The magnetization curve of a spin-½ Heisenberg strip with three sites, one triangle and one square per cell

Each cell n ∈ ℤ has spins aₙ, bₙ and cₙ of length ½ (ħ = 1), and

H = H₀ − h Sᶻ_total, with H₀ = Σₙ [aₙ·bₙ + bₙ·cₙ + aₙ·cₙ + aₙ·bₙ₊₁ + bₙ·cₙ₊₁ + cₙ·aₙ₊₂].

Bound M, the ground state's Sᶻ per cell, for h ≥ 0.

Bounds on energies, M and h are rounded outwards (lower ones down, upper ones up). Widths come from the printed bounds.

Let e(h) be the ground-state energy per cell. At h = 2.4, the translates of

K = 0.85 a₁·b₁ + 0.15 a₂·b₂ + 0.8 b₁·c₁ + 0.2 b₂·c₂ + 0.85 a₁·c₁ + 0.15 a₂·c₂ + a₁·b₂ + b₁·c₂ + c₁·a₃ − 1.5 aᶻ₁ − 0.1 aᶻ₂ − 0.8 aᶻ₃ − 1.5 bᶻ₁ − 0.9 bᶻ₂ − 1.5 cᶻ₁ − 0.9 cᶻ₂

add up to H. The lowest sectors of K begin at −2.534 for total Sᶻ = −½ (35 states), −2.796 for ½ (35), −2.818 for 3/2 (21) and −2.708 for 5/2 (7). So e(2.4) ≥ −2.818.

Below, L ≤ e comes in the same way from clusters of up to ten spins, with the best added operator that cancels between translates. These are separate certificates, which are not printed, and L(2.4) = −2.652 improves on the bound from K. A matrix-product state with ⟨H₀⟩ ≤ ε and magnetization m (both rounded safely) gives e ≤ U = ε − hm, rounded up. Reversing all spins shows that M ≥ 0 for h > 0. A ground state at h is a trial state at h′, so (h′ − h)M ≤ U(h) − L(h′), and the best h′ on each side gives the last column. A cluster certificate proves M = 1.5 for h > 3.486.

h | ε | m | U | L | proved M
0 | −1.6245 | 0 | −1.6245 | −1.897 | within ±0.36
0.3 | −1.618 | 0.0397 | −1.6299 | −1.904 | 0 to 0.45
0.6 | −1.5872 | 0.1064 | −1.651 | −1.927 | 0 to 0.54
0.9 | −1.5232 | 0.1909 | −1.695 | −1.97 | 0 to 0.64
1.2 | −1.2145 | 0.5 | −1.8145 | −2.045 | 0 to 0.70
1.5 | −1.2145 | 0.5 | −1.9645 | −2.158 | 0.05 to 0.77
1.8 | −1.2145 | 0.5 | −2.1145 | −2.299 | 0.16 to 0.86
2.1 | −0.8272 | 0.7011 | −2.2995 | −2.46 | 0.28 to 0.97
2.4 | −0.5331 | 0.8316 | −2.5289 | −2.652 | 0.41 to 1.08
2.7 | −0.1013 | 0.9999 | −2.801 | −2.887 | 0.56 to 1.18
3 | 0.2218 | 1.1112 | −3.1118 | −3.171 | 0.76 to 1.32
3.3 | 0.8228 | 1.3015 | −3.4721 | −3.507 | 1.00 to 1.43
3.6 | 1.5 | 1.5 | −3.9 | −3.9 | 1.5

The trial states stay at m ≈ 1/2 (1/3 of saturation) from h = 1.2 to 1.8, but with U − L up to 0.2305 there, M is held only loosely. The trial state at h = 1.2 has, averaged over n, ⟨aᶻₙ⟩ = 0.255, ⟨bᶻₙ⟩ = −0.010, ⟨cᶻₙ⟩ = 0.255, ⟨aₙ·bₙ⟩ = −0.232, ⟨bₙ·cₙ⟩ = −0.232, ⟨aₙ·cₙ⟩ = 0.033, ⟨aₙ·bₙ₊₁⟩ = −0.345, ⟨bₙ·cₙ₊₁⟩ = −0.345 and ⟨cₙ·aₙ₊₂⟩ = −0.093.

At h = 1.5, the rows 0.3 and 2.4 give (−1.904 + 1.9645)/1.2 ≤ M ≤ (−1.9645 + 2.652)/0.9. That interval depends on the cluster (a run of sites in the order a₁, b₁, c₁, a₂, …) as follows. The row a₁…a₃ beats the −2.818 of K on the same cluster, because K has only simple weights and no other added operator.

best of up to three clusters of each length, by the sum of both L | L(0.3) | L(2.4) | M(1.5) | width, as a part of saturation | time
a₁…a₃ | −2.397 | −2.748 | 0 to 0.88 | 59% | 0.1 s
a₁…b₃ | −2.391 | −2.724 | 0 to 0.85 | 57% | 0.3 s
a₁…c₃ | −1.996 | −2.688 | 0 to 0.81 | 54% | 1 s
first table (up to 10 spins) | −1.904 | −2.652 | 0.05 to 0.77 | 48% | 11 s

The rounded table can't prove an exactly flat plateau, but it limits how wide one can be. A state of magnetization M has ⟨H₀⟩ ≥ L + hM for every row of the first table. To be a ground state it must lie at or below every trial energy, which is possible only between the fields listed here for chosen values of M.

M | ⟨H₀⟩ ≥ | lowest h | highest h
0 | −1.897 | 0 | (−1.2145 + 1.897)/0.5 ≤ 1.37
1/2 | −1.399 | (−1.399 + 1.5872)/(0.5 − 0.1064) ≥ 0.47 | (−0.1013 + 1.399)/(0.9999 − 0.5) ≤ 2.60
1 | −0.171 | (−0.171 + 0.8272)/(1 − 0.7011) ≥ 2.19 | (0.8228 + 0.171)/(1.3015 − 1) ≤ 3.30